Where Temple's bound loses for ¹Σ⁺, ³Σ⁺ and ³Π in two electrons on three charges 3/2 (line with spacings R and 3R/2, R = 2 bohr)

Two electrons move in the continuum around fixed point charges: X(1), X(2) and X(3) lie on a line in that order, with spacings R and 3R/2, where R = 2. In atomic units Ĥ = h₁ + h₂ + 1/r₁₂, with h = −∇²/2 − (3/2)/r_X(1) − (3/2)/r_X(2) − (3/2)/r_X(3). Energies omit the Coulomb energy among the centres, (9/4)/2 + (9/4)/3 + (9/4)/5 = 2.325. The point group is C∞v, of whose rotations about the z axis only multiples of 45° are used to sort the states. In each of the sectors ¹Σ⁺ (totally symmetric), ³Σ⁺ and ³Π (transforming like x), the levels are E₀ ≤ E₁ ≤ …, with each multiplet counted once. How is a trial function's residual spread over kinetic energy, and what does weighting it gain?

Bounds are rounded outwards (lower ones and ρ down, upper ones up), and gaps and percentages come from the printed numbers. Gaps, w and w·m are rounded up, and shares of ‖r‖² down.

Certified lower bounds on the levels of h include −2.4620 (1σ), −2.0146 (2σ), −1.8869 (3σ), −1.2549 (1π) and −0.9741 (2π). Their sums bound the levels of Ĥ, as the repulsion is positive. Bazley's projection, 1/r₁₂ ≥ (Q r₁₂ Q)⁻¹ with Q spanned by the pairs of 30 orbitals, restores part of it:

sector | some low configurations without repulsion | Bazley's E₀ ≥ | Bazley's E₁ ≥
¹Σ⁺ | (1σ)² −4.9240, 1σ 2σ −4.4766, 1σ 3σ −4.3489 | −4.2653 | −4.0869
³Σ⁺ | 1σ 2σ −4.4766, 1σ 3σ −4.3489, 2σ 3σ −3.9015 | −4.1345 | −3.9499
³Π | 1σ 1π −3.7169, 1σ 2π −3.4361, 2σ 1π −3.2695 | −3.3166 | −3.1321

For a normalized ψ of K symmetrized correlated Gaussians, λ = ⟨Ĥ⟩ is an upper bound and r = (Ĥ − λ)ψ is the residual. If λ < ρ ≤ E₁, then (Ĥ − E₀)(Ĥ − ρ) ≥ 0, which gives Temple's E₀ ≥ λ − ‖r‖²/(ρ − λ). Even with half its kinetic energy, h is certified to stay above −4. So with T the electrons' kinetic energy and any s > 0, Ĥ + c ≥ (T + s)/2 for c = 8 + s/2. Dividing the product by Ĥ + c discounts the residual's short wavelengths, and gives the weighted bound E₀ ≥ λ − μ(ρ + c)/(ρ − λ) for a certified μ ≥ 2⟨r|(T + s)⁻¹|r⟩. Both norms are rounded up far enough to cover the rounding of λ.

Both norms come from m(t) = ⟨r|exp(−tT)|r⟩, in which kinetic energies above about 1/t are damped: ‖r‖² = m(0), and μ must be at least 2∫exp(−st)m(t)dt over t > 0. That integrand is convex, so trapezoids overestimate it, and any μ ≥ Σ w·m will do. The weight w is exp(−st) times the lengths of the intervals beside t, with 2/s for the unbounded one. Each sector's first table has m for several bases, and that sum for the largest, all rounded up. Its second compares some smaller bases' gaps with their error, estimated by the height δ of their λ above the best one.

¹Σ⁺ has ρ = −4.087, s = 2 and c = 9:

t | m, K = 16 | m, K = 64 | m, K = 256 | w | w·m
0 | 1.50 | 0.461 | 0.0627 | 2.00×10⁻⁵ | 1.26×10⁻⁶
2×10⁻⁵ | not computed | not computed | 0.00532 | 0.000100 | 5.32×10⁻⁷
0.0001 | not computed | 0.179 | 0.00153 | 0.000480 | 7.35×10⁻⁷
0.0005 | not computed | 0.0649 | 0.000443 | 0.00190 | 8.42×10⁻⁷
0.002 | 0.525 | 0.0220 | 0.000145 | 0.00947 | 1.38×10⁻⁶
0.01 | 0.201 | 0.00572 | 3.69×10⁻⁵ | 0.0471 | 1.74×10⁻⁶
0.05 | 0.0525 | 0.00126 | 8.47×10⁻⁶ | 0.172 | 1.46×10⁻⁶
0.2 | 0.0104 | 0.000247 | 1.46×10⁻⁶ | 0.637 | 9.31×10⁻⁷
1 | 0.000942 | 1.93×10⁻⁵ | 9.73×10⁻⁸ | 0.244 | 2.38×10⁻⁸

The sum is at most 8.91×10⁻⁶. With μ = 8.91×10⁻⁶ and λ = −4.245733 the gap is 8.91×10⁻⁶·4.913/0.158733 ≤ 0.000276, against Temple's 0.0627/0.158733 ≤ 0.396. So E₀ ∈ [−4.246009, −4.245733].

K | λ | δ | ‖r‖² | μ | Temple gap/δ | weighted gap/δ
4 | −4.150 | 0.0957 | 2.59 | 0.130 | 430 | 106
8 | −4.200 | 0.0457 | 1.74 | 0.0533 | 337 | 51
16 | −4.227 | 0.0187 | 1.50 | 0.0335 | 573 | 63

³Σ⁺ has ρ = −3.95, s = 2 and c = 9:

t | m, K = 16 | m, K = 64 | m, K = 256 | w | w·m
0 | 1.64 | 0.368 | 0.0537 | 5.00×10⁻⁶ | 2.69×10⁻⁷
5×10⁻⁶ | not computed | not computed | 0.00873 | 2.00×10⁻⁵ | 1.75×10⁻⁷
2×10⁻⁵ | not computed | not computed | 0.00334 | 9.50×10⁻⁵ | 3.18×10⁻⁷
0.0001 | not computed | 0.103 | 0.00107 | 0.000480 | 5.14×10⁻⁷
0.0005 | not computed | 0.0352 | 0.000316 | 0.00190 | 6.01×10⁻⁷
0.002 | 0.560 | 0.0126 | 0.000106 | 0.00947 | 1.01×10⁻⁶
0.01 | 0.181 | 0.00338 | 2.81×10⁻⁵ | 0.0471 | 1.33×10⁻⁶
0.05 | 0.0375 | 0.000730 | 6.07×10⁻⁶ | 0.172 | 1.05×10⁻⁶
0.2 | 0.00729 | 0.000144 | 1.01×10⁻⁶ | 0.637 | 6.44×10⁻⁷
1 | 0.000752 | 9.97×10⁻⁶ | 7.75×10⁻⁸ | 0.244 | 1.90×10⁻⁸

The sum is at most 5.93×10⁻⁶. With μ = 5.93×10⁻⁶ and λ = −4.131792 the gap is 5.93×10⁻⁶·5.05/0.181792 ≤ 0.000165, against Temple's 0.0537/0.181792 ≤ 0.296. So E₀ ∈ [−4.131957, −4.131792].

K | λ | δ | ‖r‖² | μ | Temple gap/δ | weighted gap/δ
4 | −4.013 | 0.119 | 2.88 | 0.170 | 384 | 115
8 | −4.086 | 0.0458 | 2.27 | 0.0622 | 364 | 50
16 | −4.118 | 0.0138 | 1.64 | 0.0287 | 707 | 63
32 | −4.1296 | 0.00219 | 0.853 | 0.00485 | 2169 | 62

³Π has ρ = −3.133, s = 2 and c = 9 (its Gaussians also reach ³Φ, which Bazley's bound puts above −3.1020):

t | m, K = 16 | m, K = 64 | m, K = 256 | w | w·m
0 | 0.681 | 0.208 | 0.0491 | 2.00×10⁻⁵ | 9.82×10⁻⁷
2×10⁻⁵ | not computed | not computed | 0.00679 | 0.000100 | 6.79×10⁻⁷
0.0001 | not computed | 0.0690 | 0.00194 | 0.000480 | 9.32×10⁻⁷
0.0005 | not computed | 0.0264 | 0.000630 | 0.00190 | 1.20×10⁻⁶
0.002 | 0.174 | 0.0109 | 0.000284 | 0.00947 | 2.69×10⁻⁶
0.01 | 0.0575 | 0.00314 | 0.000121 | 0.0471 | 5.70×10⁻⁶
0.05 | 0.0215 | 0.000837 | 4.14×10⁻⁵ | 0.172 | 7.13×10⁻⁶
0.2 | 0.00578 | 0.000193 | 1.03×10⁻⁵ | 0.637 | 6.57×10⁻⁶
1 | 0.000572 | 1.39×10⁻⁵ | 8.99×10⁻⁷ | 0.244 | 2.20×10⁻⁷

The sum is at most 2.62×10⁻⁵. With μ = 2.62×10⁻⁵ and λ = −3.312250 the gap is 2.62×10⁻⁵·5.867/0.179250 ≤ 0.000858, against Temple's 0.0491/0.179250 ≤ 0.274. So E₀ ∈ [−3.313108, −3.312250].

K | λ | δ | ‖r‖² | μ | Temple gap/δ | weighted gap/δ
2 | −3.160 | 0.152 | 1.40 | 0.128 | 341 | 183
4 | −3.251 | 0.0613 | 1.34 | 0.0702 | 185 | 57
8 | −3.287 | 0.0253 | 0.976 | 0.0307 | 251 | 46

At most 2.72 m(t) of ‖r‖² can lie at kinetic energies T < 1/t, so the rest lies higher. That share is shown for the largest basis, using a lower bound on its ‖r‖². The table also gives the factors by which the error and the two norms fall as K grows, and the enclosure's width relative to the ionization energy (the ion's ground energy, from a separate trial function, less this level's upper bound: −2.461 + 4.245 = 1.784 for ¹Σ⁺, −2.461 + 4.131 = 1.670 for ³Σ⁺, −2.461 + 3.312 = 0.851 for ³Π).

sector | share of ‖r‖² | K | δ falls by | μ by | ‖r‖² by | width | seconds for the largest basis
¹Σ⁺ | 1 − 2.72·0.00532/0.0626 ≥ 76% at T > 50000 | 4 → 16 | 5.1 | 3.9 | 1.7 | 0.015% | 44
³Σ⁺ | 1 − 2.72·0.00334/0.0536 ≥ 83% at T > 50000 | 8 → 32 | 21 | 13 | 2.7 | 0.0099% | 46
³Π | 1 − 2.72·0.00194/0.0490 ≥ 89% at T > 10000 | 2 → 8 | 6.0 | 4.2 | 1.4 | 0.10% | 77